Two coupled potential curves

(a) A particle on the line with two internal states has H = −d²/dx² + [[V₁, C], [C, V₂]] (ħ²/2m = 1), with V₁ = 4x², V₂ = 9x² + 2 and C = x/2. Enclose its lowest energy E₀.
(b) As in (a), with C = 2x.

Bounds are rounded outwards (lower ones down, upper ones up). Gaps and percentages come from the rounded numbers as printed.

(a) Each channel obeys −d²/dx² ≥ W′ − W² with a W of its own. So with Uᵢ = Vᵢ + Wᵢ′ − Wᵢ², H ≥ E if U₁ > E and (U₁ − E)(U₂ − E) ≥ C² everywhere.

Take W₁ = W₂ = 2x, and E = 23/12. Then
  U₁ − E = 1/12
  U₂ − E = 5x² + 25/12
  (U₁ − E)(U₂ − E) − C² = x²/6 + 25/144
so E₀ ≥ 23/12 > 1.9166.

Take W₁ = 2x and W₂ = x, and E = 31/16. Then
  U₁ − E = 1/16
  U₂ − E = 8x² + 17/16
  (U₁ − E)(U₂ − E) − C² = x²/4 + 17/256
so E₀ ≥ 31/16 = 1.9375.

Upper bound. Put exp(−a(x − bᵢ)²/2) in channel i, with overlap exp(−a(b₁ − b₂)²/4). For a = 2, b₁ = 0 and b₂ = 1, the channels' energies are 1 + 1 = 2 and 1 + 9/4 + 11 = 57/4, and their coupling is e^(−1/2)/4. So E₀ ≤ 65/8 − √((49/8)² + 1/(16e)) < 1.9982.

So 1.9375 ≤ E₀ ≤ 1.9982, a gap of 3.1% of the height above the lower adiabatic curve's minimum (1.99). Numerically (uncertified) E₀ ≈ 1.99329. On the same scale the lower bounds 1.9166 and 1.9375 miss it by 3.9% and 2.8%, and the upper by 0.25%.

(b) Take W₁ = W₂ = 5x/3, and E = 8/5. Then
  U₁ − E = 11x²/9 + 1/15
  U₂ − E = 56x²/9 + 31/15
  (U₁ − E)(U₂ − E) − C² = 616x⁴/81 − 143x²/135 + 31/225 = (616/81)(x² − 39/560)² + 113/1120
so E₀ ≥ 8/5 = 1.6.

For a = 2, b₁ = 0 and b₂ = 1, the channels' energies are 1 + 1 = 2 and 1 + 9/4 + 11 = 57/4, and their coupling is e^(−1/2). So E₀ ≤ 65/8 − √((49/8)² + 1/e) < 1.971.

So 1.600 ≤ E₀ ≤ 1.971, a gap of 20% of the height above the lower adiabatic curve's minimum (1.89). Numerically (uncertified) E₀ ≈ 1.8920. On the same scale the lower bound misses it by 15%, and the upper by 4.2%.